Sharing the kinetic energy among the terms of the Cornell potential for charmonium

In the continuum in three dimensions, H = −0.625∇² + V(r), in GeV and GeV⁻¹, for two quarks of mass 1.6, with V(r) = −0.6/r + 0.2r. Bound the lowest level E for ℓ = 0, ℓ = 1 and ℓ = 3 by splitting H into two one-term problems. Errors, in brackets, are relative to the kinetic energy.

Bounds are rounded outwards (lower ones down, upper ones up), and the scaled levels ε are rounded down. Errors come from the printed numbers.

Give each term a share x of T = −0.625∇². The lowest level of a sum is at least the sum of the lowest levels, which by scaling are 0.576ε/x for −0.6/r and 0.625·0.32^(2/3) x^(1/3) ε for 0.2r. Each ε is the level for coefficients of unit size. It depends on λ, where the centrifugal term is (λ² − ¼)/r². For −1/r, ε = −1/(1 + 2λ)². Validated node counts bound ε from below in the other cases. The best shares make ⟨T⟩ equal in the pieces' own ground states. Next, λ²/r² can have its own shares y, so that a piece's kinetic part is proportional to x(−d²/dr² − 1/(4r²)) + yλ²/r², and its own λ is λ√(y/x). The best y make the pieces agree on ⟨1/r²⟩ too. Moments are uncertified, as is a piece's slack, which is its energy in the true state minus its lowest level. Errors are measured from the middle of the true level's interval.

For ℓ = 0, λ = 0.5, and the true level has 0.277346 < E < 0.277347, ⟨T⟩ ≈ 0.413 and ⟨1/r²⟩ ≈ 1.15. With ε = −0.25 and 2.3381, equal shares give −0.2880 + 0.5426, or E ≥ 0.254 (5.7%), and ⟨T⟩ ≈ 0.576 and 0.362. Shares 0.59 and 0.41 give −0.2441 + 0.5079, or E ≥ 0.263 (3.5%), with ⟨T⟩ ≈ 0.414 and 0.413, and ⟨1/r²⟩ ≈ 1.32 and 0.954. With both kinds of share:
term | x | y | own λ | ε | level | ⟨1/r²⟩ | share of slack
−0.6/r | 0.47 | 0.734 | 0.62484 | −0.197587 | −0.24215 | 1.17 | 56%
0.2r | 0.53 | 0.266 | 0.35422 | 2.17124 | 0.51378 | 1.18 | 44%
This sums to E ≥ 0.2716 (1.4%), so y removes 60% of the error. The radial function exp(−½r/b) has ⟨H⟩ ≈ 0.15625/b² − 0.3/b + 0.6b. At b = 0.603 that is 0.42972 − 0.49751 + 0.36180, so E ≤ 0.295 (4.3%). The radial function exp(−½(r/b)^1.3) has ⟨H⟩ ≈ 0.36812/b² − 0.454598/b + 0.366788b. At b = 0.943 that is 0.413967 − 0.482076 + 0.345881, so E ≤ 0.27778 (0.10%).

For ℓ = 1, λ = 1.5, and the true level has 0.758861 < E < 0.758862, ⟨T⟩ ≈ 0.412 and ⟨1/r²⟩ ≈ 0.194. With ε = −0.0625 and 3.36125, equal shares give −0.0720 + 0.7801, or E ≥ 0.708 (12%), and ⟨T⟩ ≈ 0.144 and 0.520. Shares 0.295 and 0.705 give −0.12203 + 0.87474, or E ≥ 0.7527 (1.5%), with ⟨T⟩ ≈ 0.414 and 0.414, and ⟨1/r²⟩ ≈ 0.221 and 0.186. With both kinds of share:
term | x | y | own λ | ε | level | ⟨1/r²⟩
−0.6/r | 0.15 | 0.361 | 2.3270 | −0.0312813 | −0.120120 | 0.195
0.2r | 0.85 | 0.639 | 1.3006 | 3.17061 | 0.878205 | 0.194
This sums to E ≥ 0.75808 (0.19%), so y removes 87% of the error. The radial function r exp(−½(r/b)^1.5) has ⟨H⟩ ≈ 0.7592709/b² − 0.324944/b + 0.4319408b. At b = 1.36 that is 0.410505 − 0.238929 + 0.587439, so E ≤ 0.75902 (0.038%).

For ℓ = 3, λ = 3.5, and the true level has 1.3429220 < E < 1.3429221, ⟨T⟩ ≈ 0.539 and ⟨1/r²⟩ ≈ 0.0569. With ε = −0.015625 and 5.05092, equal shares give −0.0180 + 1.1722, or E ≥ 1.154 (35%), and ⟨T⟩ ≈ 0.0360 and 0.781. Shares 0.129 and 0.871 give −0.06977 + 1.41045, or E ≥ 1.3406 (0.43%), with ⟨T⟩ ≈ 0.541 and 0.540, and ⟨1/r²⟩ ≈ 0.0618 and 0.0564. With both kinds of share:
term | x | y | own λ | ε | level | ⟨1/r²⟩
−0.6/r | 0.053 | 0.145 | 5.7891 | −0.00632059 | −0.0686917 | 0.0570
0.2r | 0.947 | 0.855 | 3.3256 | 4.91574 | 1.4115152 | 0.0569
This sums to E ≥ 1.342823 (0.018%), so y removes 96% of the error. The radial function r³ exp(−½(r/b)^1.7) has ⟨H⟩ ≈ 1.7577139/b² − 0.2474955/b + 0.52110484b. At b = 1.81 that is 0.5365263 − 0.1367378 + 0.9431998, so E ≤ 1.342989 (0.012%).